Temple and Schur bounds for Ni₆ as an octahedron

All 6 sites are Ni²⁺ (s = 1). H = Σ J Sᵢ·Sⱼ over 12 bonds (model values, cm⁻¹):
J = 10 on 1–3, 1–4
J = 8 on 2–5, 2–6, 3–4, 5–6
J = −5 on 1–2
J = −4 on 1–5, 2–3, 3–6, 4–5, 4–6
Bound E(S), the lowest energy of total spin S, and find the ground state's spin.

Bounds are rounded outwards (lower ones down, upper ones up), and the squared elements w and the terms of Schur's sum are rounded up. Errors and differences come from the printed numbers.

With S(…) summing spins, H is H₀ = 8 S₃·S₄ + 10 S₁·S(3,4) + 8 S₂·S₆ + 8 S(2,6)·S₅ − 4 S(1,3,4)·S(2,5,6) plus V = −S₁·S₂ + 4 S₁·S₆ + 4 S₂·S₄ + 4 S₃·S₅. If S(3,4), S(1,3,4), S(2,6) and S(2,5,6) have spins a, b, c and d, H₀ has Kambe's levels ε = −a(a+1) + 7 b(b+1) + 6 d(d+1) − 2 S(S+1) − 50. Piece by piece,
  −S₁·S₂ ≥ −1×1 = −1
  4 S₁·S₆ ≥ −4×1×(1 + 1) = −8
  4 S₂·S₄ ≥ −4×1×(1 + 1) = −8
  4 S₃·S₅ ≥ −4×1×(1 + 1) = −8
So V ≥ −1 − 8 − 8 − 8 = −25.

By Weyl, a sector's nth level is at least its nth ε − 25; ρ is this bound for n = 2. Its first Kambe state has ⟨H⟩ = η ≥ E, where each bond of V adds J × projection factors × the dot product of the groups it joins. V's squared elements w to other states follow from 6j symbols, and only nonzero ones are listed. Temple gives E ≥ η − Σw/(ρ − η) if η < ρ. The Schur complement gives E ≥ L if L < ρ and Σ w/(ε − 25 − L) ≤ η − L.

S = 0, 15 multiplets: (a, b, c, d) = (1, 0, 1, 0) at ε = −52, (2, 1, 0, 1) at −30, (2, 1, 1, 1) at −30, (2, 1, 2, 1) at −30, …
  η = −52 + 0 + 0 + 0 + 0 = −52, and ρ = −55.
  To (2, 1, 0, 1) at −30: w = 4²×5/27 < 2.963
  To (2, 1, 1, 1) at −30: w = (4 + 2×4)²×5/36 = 20
  To (2, 1, 2, 1) at −30: w = 4²×25/108 < 3.704
  To (1, 1, 0, 1) at −26: w = (−2×1 − 2×4 − 4)²×1/9 < 21.78
  To (1, 1, 1, 1) at −26: w = (−2×1 + 2×4 − 4 + 2×4)²×1/12 < 8.334
  To (1, 1, 2, 1) at −26: w = (−2×1 − 2×4 − 4)²×5/36 < 27.23
  To (0, 1, 0, 1) at −24: w = 4²×4/27 < 2.371
  To (0, 1, 1, 1) at −24: w = (4 + 2×4)²×1/9 = 16
  To (0, 1, 2, 1) at −24: w = 4²×5/27 < 2.963
  Temple fails, as η ≥ ρ.
  Schur: L = −62.32 works, as 2.963/7.32 + 20/7.32 + 3.704/7.32 + 21.78/11.32 + 8.334/11.32 + 27.23/11.32 + 2.371/13.32 + 16/13.32 + 2.963/13.32 ≤ 0.405 + 2.733 + 0.507 + 1.925 + 0.737 + 2.406 + 0.179 + 1.202 + 0.223 = 10.317 ≤ 10.32.

S = 1, 36 multiplets: (a, b, c, d) = (2, 1, 1, 0) at ε = −46, (1, 0, 0, 1) at −44, (1, 0, 1, 1) at −44, (1, 0, 2, 1) at −44, …
  η = −46 + 0 + 0 + 0 + 0 = −46, and ρ = −69.
  To (1, 0, 0, 1) at −44: w = 4²×5/81 < 0.9877
  To (1, 0, 1, 1) at −44: w = (4 + 2×4)²×5/108 < 6.667
  To (1, 0, 2, 1) at −44: w = 4²×25/324 < 1.235
  To (2, 1, 0, 1) at −34: w = (−2×1 − 2×4 − 3×4)²×1/36 < 13.45
  To (2, 1, 1, 1) at −34: w = (−2×1 + 2×4 − 3×4 + 6×4)²×1/48 = 6.75
  To (2, 1, 2, 1) at −34: w = (−2×1 − 2×4 − 3×4)²×5/144 < 16.81
  To (1, 1, 0, 1) at −30: w = 4²×5/108 < 0.7408
  To (1, 1, 1, 1) at −30: w = (4 + 2×4)²×5/144 = 5
  To (1, 1, 2, 1) at −30: w = 4²×25/432 < 0.926
  To (2, 2, 0, 1) at −6: w = (−2×1 − 2×4 − 4)²×1/12 < 16.34
  To (2, 2, 1, 1) at −6: w = (−2×1 + 2×4 − 4 + 2×4)²×1/16 = 6.25
  To (2, 2, 2, 1) at −6: w = (−2×1 − 2×4 − 4)²×5/48 < 20.42
  To (1, 2, 0, 1) at −2: w = 4²×1/324 < 0.04939
  To (1, 2, 1, 1) at −2: w = (4 + 2×4)²×1/432 < 0.3334
  To (1, 2, 2, 1) at −2: w = 4²×5/1296 < 0.06173
  Temple fails, as η ≥ ρ.
  Schur: L = −69.49 works, as 0.9877/0.49 + 6.667/0.49 + 1.235/0.49 + 13.45/10.49 + 6.75/10.49 + 16.81/10.49 + 0.7408/14.49 + 5/14.49 + 0.926/14.49 + 16.34/38.49 + 6.25/38.49 + 20.42/38.49 + 0.04939/42.49 + 0.3334/42.49 + 0.06173/42.49 ≤ 2.016 + 13.607 + 2.521 + 1.283 + 0.644 + 1.603 + 0.052 + 0.346 + 0.064 + 0.425 + 0.163 + 0.531 + 0.002 + 0.008 + 0.002 = 23.267 ≤ 23.49.

S = 2, 40 multiplets: (a, b, c, d) = (2, 1, 0, 1) at ε = −42, (2, 1, 1, 1) at −42, (2, 1, 2, 1) at −42, (1, 1, 0, 1) at −38, …
  η = −42 + 0 + 0 + 0 + 4×(3/4) = −39. The lowest ε is degenerate, so Weyl's E ≥ −67 stands.

S = 3, 29 multiplets: (a, b, c, d) = (2, 1, 1, 2) at ε = −30, (2, 1, 2, 2) at −30, (1, 1, 1, 2) at −26, (1, 1, 2, 2) at −26, …
  η = −30 − 1×(−1/2)×(1/4)×2 + 4×(−1/2)×(1/4)×2 + 4×(1/4)×(3/4)×2 + 4×(3/4)×(1/2)×2 = −26.25. The lowest ε is degenerate, so Weyl's E ≥ −55 stands.

Diagonalization certifies −56.8168 ≤ E(0) ≤ −56.8167. Errors from that upper end, relative to η − E ≈ −52 + 56.8167 = 4.8167, with Schur and Ritz keeping the lowest Kambe states exactly:
  Weyl: ≥ −77 (419%)
  1 state: ≥ −62.32 (114%), ≤ −52 (100%)
  4 states: ≥ −61.00 (87%), ≤ −53.67 (65%)
  7 states: ≥ −58.46 (34%), ≤ −55.69 (23%)
  10 states: ≥ −56.886 (1.4%), ≤ −56.58 (4.9%)
  14 states: ≥ −56.8169 (<0.01%), ≤ −56.8155 (0.025%)
With the true second level, about −41.64, in place of ρ, Temple's formula would give −52 − 105.345/10.36 ≈ −62.17, an error of 111%.

For other spins Weyl gives E(4) ≥ −43 from (2, 2, 1, 2), E(5) ≥ −27 from (2, 2, 2, 3), E(6) ≥ −9 from (2, 3, 2, 3). That leaves S = 0, 1 and 2 open. With every sector diagonalized, E(0) ≤ −56.8167 and any other spin has E ≥ −52.793, so 0 is lowest, by at least 4.0237 cm⁻¹.